Is there a gap in a qubit chain with the moves 0001 ↔ 0010 and 0111 ↔ 1011 ↔ 1101?

Each site of an infinite chain has the states |0⟩, |1⟩, and H = Σhᵢ, where hᵢ acts on 4 consecutive sites as P₁ + P₂ + (1/2)P₃, with orthogonal projectors on
P₁: 2|0001⟩ − |0010⟩
P₂: 3|0111⟩ − 2|1011⟩ + |1101⟩
P₃: the span of |0000⟩, |1000⟩, |1110⟩
Bound Δ, the infimum of the positive spectrum over all finite defects and domain walls between zero-energy states.

All bounds are rounded outwards (lower ones down, upper ones up). The percentage width comes from the printed bounds, as does the percentage after “at least”, which is rounded down.

The moves conserve the count N(1). Up to period 3, the repeating patterns on which no term acts are 1 and 01.

Upper bounds. H maps a finite defect in such patterns only to other shapes and positions of it, and any positive level among these is at least Δ (z is the Bloch phase per step, tried at ±1). A search of hundreds of defects for low levels gave these examples:
- …111 0 111… only hops, in steps of 1. On it 14H = 21 − 8z − 8z⁻¹ + 3z² + 3z⁻². At z = 1 this is 11/14.
- …1010 01 1010… reaches more than 1000 shapes. Keeping 3, 10, 40, 200, 1000 of them, always adding the narrowest neighbour (widths up to 4, 8, 10, 14, 16), and minimizing ⟨H²⟩/⟨H⟩, which ignores zero modes, gives Δ ≤ 0.108, 0.0399, 0.0269, 0.0267, 0.0267.

On 5 sites, h₁+h₂ splits the strings on which it acts into connected classes. Those with the lowest nonzero levels are:
00000 (and 1 more with this spectrum): 1
00001 00010 00100: [[13,−4,0], [−4,10,−4], [0,−4,2]]/10, characteristic polynomial 50x³ − 125x² + 72x − 1, eigenvalues 0.0142, 0.869, 1.62
01000 (and 3 more with this spectrum): 1/2
01110 10110 11010: [[16,−6,3], [−6,4,−2], [3,−2,1]]/14, characteristic polynomial x(28x² − 42x + 5), eigenvalues 0, (21 − √301)/28, (21 + √301)/28
01111 10111 11011 11101: [[9,−6,3,0], [−6,13,−8,3], [3,−8,5,−2], [0,3,−2,8]]/14, characteristic polynomial x(196x³ − 490x² + 321x − 59), eigenvalues 0, 0.320, 0.591, 1.59
10001 10010: [[13,−4], [−4,2]]/10, characteristic polynomial 10x² − 15x + 1, eigenvalues (15 − √185)/20, (15 + √185)/20

On 7 sites, h₁+h₂+h₃+h₄ has these lowest classes:
0000111 0001011 0001101 0010011 0010101: [[136,−58,15,0,0], [−58,90,−10,−28,0], [15,−10,61,0,−28], [0,−28,0,14,0], [0,0,−28,0,14]]/70, characteristic polynomial 3500x⁵ − 15750x⁴ + 20715x³ − 8705x² + 257x − 1, eigenvalues 0.00460, 0.0270, 0.876, 1.02, …
0001110 0010110 0011010 (and 1 more with this spectrum): [[136,−58,15], [−58,34,−10], [15,−10,5]]/70, characteristic polynomial 140x³ − 350x² + 51x − 1, eigenvalues 0.0233, 0.131, 2.35
0001111 0010111 0011011 0011101 0100111 0101011 0101101 0110101: [[101,−58,15,0,0,0,0,0], [−58,79,−40,15,0,0,0,0], [15,−40,25,−10,0,0,0,0], [0,15,−10,85,0,0,−30,15], [0,0,0,0,45,−30,15,0], [0,0,0,0,−30,20,−10,0], [0,0,0,−30,15,−10,25,−10], [0,0,0,15,0,0,−10,5]]/70, eigenvalues 0 (×2), 0.0111, 0.122, 0.610, 0.984, …
0100011 0100101 (and 4 more with this spectrum): [[13,−4], [−4,2]]/10, characteristic polynomial 10x² − 15x + 1, eigenvalues (15 − √185)/20, (15 + √185)/20

Lower bounds. Let εₘ be the least nonzero level of m consecutive terms with open ends. Terms more than 3 apart commute, so their products are ≥ 0, and ‖h‖ ≤ 1. Squaring the block and adding its translates, as Knabe did, then gives Δ ≥ (mεₘ − 3²)/(m − 3), which no length below makes positive. More flexibly, a semidefinite program makes Σᵢⱼhᵢhⱼ/(m − |i − j|) − γΣhᵢ/m + Y⊗1 − 1⊗Y ≥ 0 on the block, where Y acts on the excited states of m − 1 terms, within each class of strings that they connect. Over all translates Y cancels and only distant products are missing, so H² ≥ γH and Δ ≥ γ.
m | largest matrix | εₘ ≥ | in the class of | unknowns in Y | γ | seconds
4 | 13 | 0.00459 | 0000111 | 91 | fails (≈ −0.26) | 0.08
5 | 22 | 0.00493 | 00001110 | 316 | 0.0194 | 0.4
6 | 41 | 0.00493 | 000011100 | 1009 | 0.0251 | 1
7 | 67 | 0.00493 | 0000111001 | 3179 | 0.0251 | 6
8 | 131 | 0.00493 | 00001110011 | – | not run | 0.3
9 | 232 | 0.00493 | 000011100110 | – | not run | 0.5

What mattered at m = 6. Each version of that inequality is limited by a worst block state (uncertified), whose products at distance 0, 1, … add up to about the best γ, in units of its energy. With Y = 0 it has 54, ≈0, 16, 30, ≈0, ≈0% of its energy on successive terms, whereas Y forces equal shares.
version | % of its energy in the leading parts of h | products by distance | γ
Y = 0 | P₁: 54, P₃: 30, P₂: 16 | 0.852, 0.297, −0.849, −1.014, ≈0, ≈0 | none
no products beyond distance 3 | P₃: 72, P₁: 25, P₂: 3 | 0.641, −0.495, 0.160, −0.495 | none
full | P₁: 62, P₂: 31, P₃: 7 | 0.9635, −0.0712, −0.8325, −0.0712, 0.0365, ≈0 | 0.0251

So 0.0251 ≤ Δ ≤ 0.0267, a width of 6.0% of the upper bound. The level ε₉ ≤ 0.00494, with 6, 61, ≈0, 30, 3, ≈0, ≈0, ≈0, ≈0% of its energy on successive terms, lies at least 80% below Δ: the ends put it inside the bulk gap.